Lower bounds from spin-reflection positivity for a C₁₁H₁₁ non-Kekulé triradical with one square in the Pariser–Parr–Pople model

The molecule is C₁₁H₁₁, with the SMILES [CH2]C(=C)C1=CC(=C([CH2])[CH2])C1=C. Its 11 carbons, numbered in that order, have one π orbital each, and the 11 bonds are 1–2–3, 4–5–6–7–8, 10–11, 2–4, 4–10, 6–10 and 7–9. The Hamiltonian is H = −t Σ hᵢⱼ + U Σ nᵢ↑nᵢ↓ + Σ Vᵢⱼ(nᵢ − 1)(nⱼ − 1), where hᵢⱼ = Σσ (c†ᵢσ cⱼσ + h.c.) hops along a bond. Here t = 2.4 eV and U = 11.13 eV. The geometry is idealized as flat, with bonds of 1.4 Å, regular rings, radial bonds from the rings and 120° angles in the chains; 1–2–4–5 and 5–6–7–9 are trans. The last sum has each pair of atoms once. At r Å apart, Vᵢⱼ is the Mataga–Nishimoto form U/(1 + Ur/14.4) rounded to 0.01 eV, which at the shortest distances gives 5.35 eV at 1.40 Å, 4.40 eV at 1.98 Å and 3.87 eV at 2.425 Å.

E(M) is the lowest energy of this finite lattice model with 11 π electrons and Sᶻ = M, that is, with total spin at least M. We certify these energies and the spin gap.

Bounds are rounded outwards (lower ones down, upper ones up), unless marked ≈. Differences and percentages come from the printed numbers, and errors marked < are rounded up.

Atoms 1, 3, 4, 6, 8, 9 and 11 form one sublattice, against four in the other, and we start from half the difference, M = 3/2. Exchange particles and holes for the down spins, with a sign on one sublattice. A state becomes a 330×330 matrix W, indexed by the occupations a of seven up electrons and b of seven down holes. H acts as L(W) = TW + WT + D∘W, where T is the spinless hopping, ∘ multiplies entries, and D(a, b) = ½Σᵢⱼ Vᵢⱼ(aᵢ − bᵢ)(aⱼ − bⱼ) with Vᵢᵢ = 11.13 eV. Moving one electron from atom 1 to 2 costs D = 11.13 − 5.35 = 5.78 eV. The matrix V has no eigenvalue below 4.46 eV, so the cross term −a·Vb is minus a Gram matrix.

Replacing a Hermitian W by |W| can't raise that term and changes no other, so some lowest state has W₀ ⪰ 0 (Lieb). If W ≻ 0 and L(W) ⪰ eW, then E(3/2) tr(W₀W) = tr(W₀L(W)) ≥ e tr(W₀W). This matrix form of Barta's bound needs only 330×330 factorizations for 108,900 amplitudes. The Hückel levels are ±5.838, ±4.157, ±3.111, ±1.522 and 0 (three times) eV. W = 1 has L(W) = 2T, so the lowest seven give e ≈ 2×(−14.628) = −29.256 eV. The best determinant found gives −16.45177 eV and a converged Lanczos vector −17.95159 eV. Errors below are measured from the latter, as shares of the correlation energy between the two, 1.49982 eV.

The matrix exp(−βT) is a projected spin-density-wave state, and multiplying its entries by exp(−gD), a Jastrow factor, keeps it positive (β and g are in 1/eV). With tr W² = 1 and δ = 10⁻⁷ added to the diagonal, the largest e and the Rayleigh quotient bracket E(3/2) (a dash is below −100):

β | g = 0 | g = 0.02 | g = 0.05 | g = 0.07 | g = 0.1
0.15 | [−21.4, −13.0] | [−21.9, −12.2] | [−22.7, −11.0] | [−23.2, −10.2] | [−23.9, −9.0]
0.3 | [−74, −15.9] | [−27.3, −15.9] | [−19.8, −15.5] | [−20.3, −14.9] | [−21.2, −13.8]
0.4 | [–, −16.1] | [−55, −16.5] | [−19.8, −16.5] | [−19.4, −16.2] | [−20.2, −15.4]
0.7 | [–, −15.4] | [–, −16.3] | [−33, −17.17] | [−22.5, −17.34] | [−20.1, −17.09]
1.5 | [–, −14.7] | [–, −15.8] | [−56, −17.04] | [−42, −17.46] | [−33, −17.55]
3 | [–, −14.6] | [–, −15.7] | [–, −16.95] | [−94, −17.40] | [−73, −17.53]

The best lower bound here, at β = 0.4 and g = 0.07, errs by 97%, and the best upper bound, at β = 1.5 and g = 0.1, by 27%. The latter state's own lower bound is worse than that of W = 1. Lanczos vectors grown from W = 1 needn't be positive, so δ is tuned for their lower bounds.

steps | least eigenvalue of W | δ | E(3/2) ≥ | error | E(3/2) ≤ | error
4 | −0.03 | 0.1 | −22.14 | 279% | −14.930 | 201%
8 | −0.01 | 0.1 | −20.37 | 161% | −17.320 | 42%
12 | −0.02 | 0.1 | −23.86 | 394% | −17.857 | 6.3%
16 | −0.001 | 0.03 | −22.52 | 305% | −17.9482 | 0.23%
24 | −3×10⁻⁵ | 3×10⁻⁴ | −18.85 | 60% | −17.95158 | 0.00067%
32 | −2×10⁻⁶ | 3×10⁻⁵ | −17.989 | 2.5% | −17.95159 | <0.0007%

After 85 Lanczos steps, W's eigenvalues begin 0.881, 0.266, 0.158, 0.153 and 0.152. With δ = 10⁻⁹ it proves −17.95161 ≤ E(3/2) ≤ −17.95159 eV, in 1.1 s. Other sectors go the same way.

M | size of W | free electrons | E(M) ≥ | E(M) ≤ | E(M) − E(M − 1)
1/2 | 462 | −29.256 | −17.9517 | −17.9515 | –
3/2 | 330 | −29.256 | −17.9517 | −17.9515 | [−0.0002, 0.0002]
5/2 | 165 | −26.212 | −16.1398 | −16.1397 | [1.8117, 1.8120]
7/2 | 55 | −19.990 | −12.1803 | −12.1802 | [3.9594, 3.9596]
9/2 | 11 | −11.676 | −7.1265 | −7.1264 | [5.0537, 5.0539]
11/2 | 1 | 0.000 | 0.0000 | 0.0000 | [7.1264, 7.1265]

So E(3/2) belongs to a quartet, no state lies more than 0.0002 eV below it, and the lowest state of higher spin is 1.8117 to 1.8120 eV above it, against 3.044 eV for free electrons.